A sum of squares for two coupled anharmonic coordinates

(a) A particle in two dimensions has H = −∇² + V with V = 4x⁴ + 2x²y² − x²/4 + y²/4 (ħ²/2m = 1). E₀ is its lowest energy. Enclose E₀ between a sum of squares and a Gaussian.
(b) As in (a), with V = 4x⁴ + 2x²y² − x²/4 + y²/2.
(c) As in (a), with V = 4x⁴ + 2x²y² − x²/4 + 9y².

Bounds are rounded outwards (lower ones down, upper ones up). Gaps and percentages come from the rounded numbers as printed.

(a) For any real vector field W, H = ΣAᵢ†Aᵢ + U with Aᵢ = ∂ᵢ + Wᵢ and U = V + div W − |W|². So E₀ ≥ min U.

W = (x/2, y/2) has div W = 1 and |W|² = x²/4 + y²/4, so
  U = 4x⁴ + 2x²y² − x²/2 + 1
    = 4(x² − 1/16)² + 2x²y² + 63/64
and E₀ ≥ 63/64 > 0.98.

W = (3x/2, y/2) has div W = 2 and |W|² = 9x²/4 + y²/4, so
  U = 4x⁴ + 2x²y² − 5x²/2 + 2
    = 4(x² − 5/16)² + 2x²y² + 103/64
and E₀ ≥ 103/64 > 1.60.

Upper bound. Let ψ² be Gaussian with variances (α, β) and mean 0, so that its kinetic energy is 1/(4α) + 1/(4β). Here ⟨V⟩ = 12α² + 2αβ − α/4 + β/4. With α = 1/5 and β = 3/5, E₀ ≤ (5/4 + 5/12) + (12/25 + 6/25 − 1/20 + 3/20) = 373/150 < 2.49.

So 1.60 ≤ E₀ ≤ 2.49, a gap of 36% of the zero-point energy (2.45). Numerically (uncertified) E₀ ≈ 2.444. On the same scale the lower bounds 0.98 and 1.60 miss it by 60% and 34%, and the upper by 1.9%.

(b) W = (2x/3, 2y/3) has div W = 4/3 and |W|² = 4x²/9 + 4y²/9, so
  U = 4x⁴ + 2x²y² − 25x²/36 + y²/18 + 4/3
    = 4(x² − 17/144)² + 2x²y² + x²/4 + y²/18 + 6623/5184
and E₀ ≥ 6623/5184 > 1.27.

W = (5x/3, 2y/3) has div W = 7/3 and |W|² = 25x²/9 + 4y²/9, so
  U = 4x⁴ + 2x²y² − 109x²/36 + y²/18 + 7/3
    = 4(x² − 7/18)² + 2x²y² + x²/12 + y²/18 + 140/81
and E₀ ≥ 140/81 > 1.72.

Upper bound. Here ⟨V⟩ = 12α² + 2αβ − α/4 + β/2. With α = 1/5 and β = 3/5, E₀ ≤ (5/4 + 5/12) + (12/25 + 6/25 − 1/20 + 3/10) = 791/300 < 2.64.

So 1.72 ≤ E₀ ≤ 2.64, a gap of 36% of the zero-point energy (2.59). Numerically (uncertified) E₀ ≈ 2.588. On the same scale the lower bounds 1.27 and 1.72 miss it by 51% and 34%, and the upper by 2.0%.

(c) W = (2x, 2y) has div W = 4 and |W|² = 4x² + 4y², so
  U = 4x⁴ + 2x²y² − 17x²/4 + 5y² + 4
    = 4(x² − 17/32)² + 2x²y² + 5y² + 735/256
and E₀ ≥ 735/256 > 2.871.

W = (3x/2, 3y) has div W = 9/2 and |W|² = 9x²/4 + 9y², so
  U = 4x⁴ + 2x²y² − 5x²/2 + 9/2
    = 4(x² − 5/16)² + 2x²y² + 263/64
and E₀ ≥ 263/64 > 4.109.

Upper bound. Here ⟨V⟩ = 12α² + 2αβ − α/4 + 9β. With α = 1/4 and β = 1/6, E₀ ≤ (1 + 3/2) + (3/4 + 1/12 − 1/16 + 3/2) = 229/48 < 4.771.

So 4.109 ≤ E₀ ≤ 4.771, a gap of 14% of the zero-point energy (4.70). Numerically (uncertified) E₀ ≈ 4.7004. On the same scale the lower bounds 2.871 and 4.109 miss it by 39% and 13%, and the upper by 1.5%.